Ground-state energy of a 4:1 mixture of point ions with Z = 1 and 3 in 2 dimensions

Classical point ions of the species P and Q, with charges Z = 1 and 3, fill a plane in the proportions 4:1. The pair energy is Z_i Z_j/r. A rigid background of charge density −1 neutralizes them, so a formula unit takes the area 7. Bound E₀, the infimum of the energy per formula unit P₄Q over all periodic arrangements, with any cell.

Bounds are rounded outwards (lower ones down, upper ones up). Gaps and other differences come from the printed bounds.

Write 1/r = ∫ exp(−τr²) dτ/√(πτ). Each Gaussian is nonnegative and so is its transform, so it contributes at least the larger of 0 and ½[7π/τ − 13], from the mean density and ΣZ² = 13, before the background removes the first term. They cross at τ = (7/13)π. Integrating gives Onsager's smearing bound, E₀ ≥ −2 × 13 × √(7/13) ≥ −19.079.

Neutral crystals can coexist as thick slabs, and their energies add. The table gives Ewald energies per particle. It has the pure crystals and the best compounds tried (overall or for this composition), whose free parameters are tuned within a range.
formula | structure type | if unmixed | change | value, at most
P | triangular | – | – | −1.9605157
Q | triangular | – | – | −10.1871388
PQ | checkerboard | −6.0738273 | −0.013 | −6.0869881
PQ | alternating rows (b/a = 1.3) | −6.0738273 | −0.00028 | −6.0741072
PQ₂ | double rows (b/a = 3.83) | −7.4449311 | −0.0080 | −7.4529258
P₂Q | double rows (b/a = 2.7) | −4.7027234 | −0.019 | −4.7217848
P₂Q | centred honeycomb | −4.7027234 | −0.0097 | −4.7124467
P₄Q | squares in squares | −3.6058403 | −0.015 | −3.6208849
The lowest combination with the right composition is P₄Q, with E ≤ −18.1044. Here P₄Q is p4mm with a = 2.646, Q at (0, 0), P at (0.218, 1/2).

More generally, replace each pair energy by a smooth h_ij(r) that is no larger. If the matrix of Fourier transforms ĥ_ij(k) is positive semidefinite, the sum of h over all pairs and self-pairs is a sum of squares over k, so keeping k = 0 alone gives E₀ ≥ [Σ n_i n_j ∫(h_ij − v_ij)/7 − Σ n_i h_ii(0)]/2, where n = 4, 1 and v_ij is the true pair energy. A semidefinite program takes h_ij as a Gaussian-smoothed pair energy plus a polynomial in r² times a Gaussian, and interval arithmetic verifies it. Its dual is the relaxed optimum, a set of neighbour shells (uncertified, and counted only above 0.02 neighbours) that no crystal need have. The table has the nearest shell of each kind of pair. Gaps are relative to the size of the upper bound.
method | P around P | Q around P | Q around Q | lower bound | gap | seconds (per Gaussian width)
Gaussians | – | – | – | −19.079 | 5.4% | –
degree 3 | 4 at 1.13 | 2.42 at 1.52 | – | −18.1747 | 0.39% | 0.2
degree 7 | 3.46 at 1.10 | 2.07 at 1.46 | 9.39 at 2.90 | −18.1241 | 0.11% | 0.2
degree 15 | 3.47 at 1.11 | 2.02 at 1.45 | 4.24 at 2.74 | −18.1219 | 0.097% | 0.5
degree 25 | 3.47 at 1.11 | 2.02 at 1.45 | 4.32 at 2.76 | −18.1218 | 0.096% | 0.9
So −18.1218 ≤ E₀ ≤ −18.1044. For comparison, P₄Q has 2 P around P at 1.06, 2 Q around P at 1.44 and 4 Q around Q at 2.65.

Do the species mix? For one species with Z = 1 at density 1, the same method proves an energy ε of at least −1.9605158 per particle. By scaling, a fully separated state, whatever its crystals, has E ≥ Σ n Z^(3/2) ε ≥ −18.0293, and the pure crystals above give E ≤ −18.0292. The combination above is lower, so mixing saves between 0.0751 and 0.0926 per formula unit.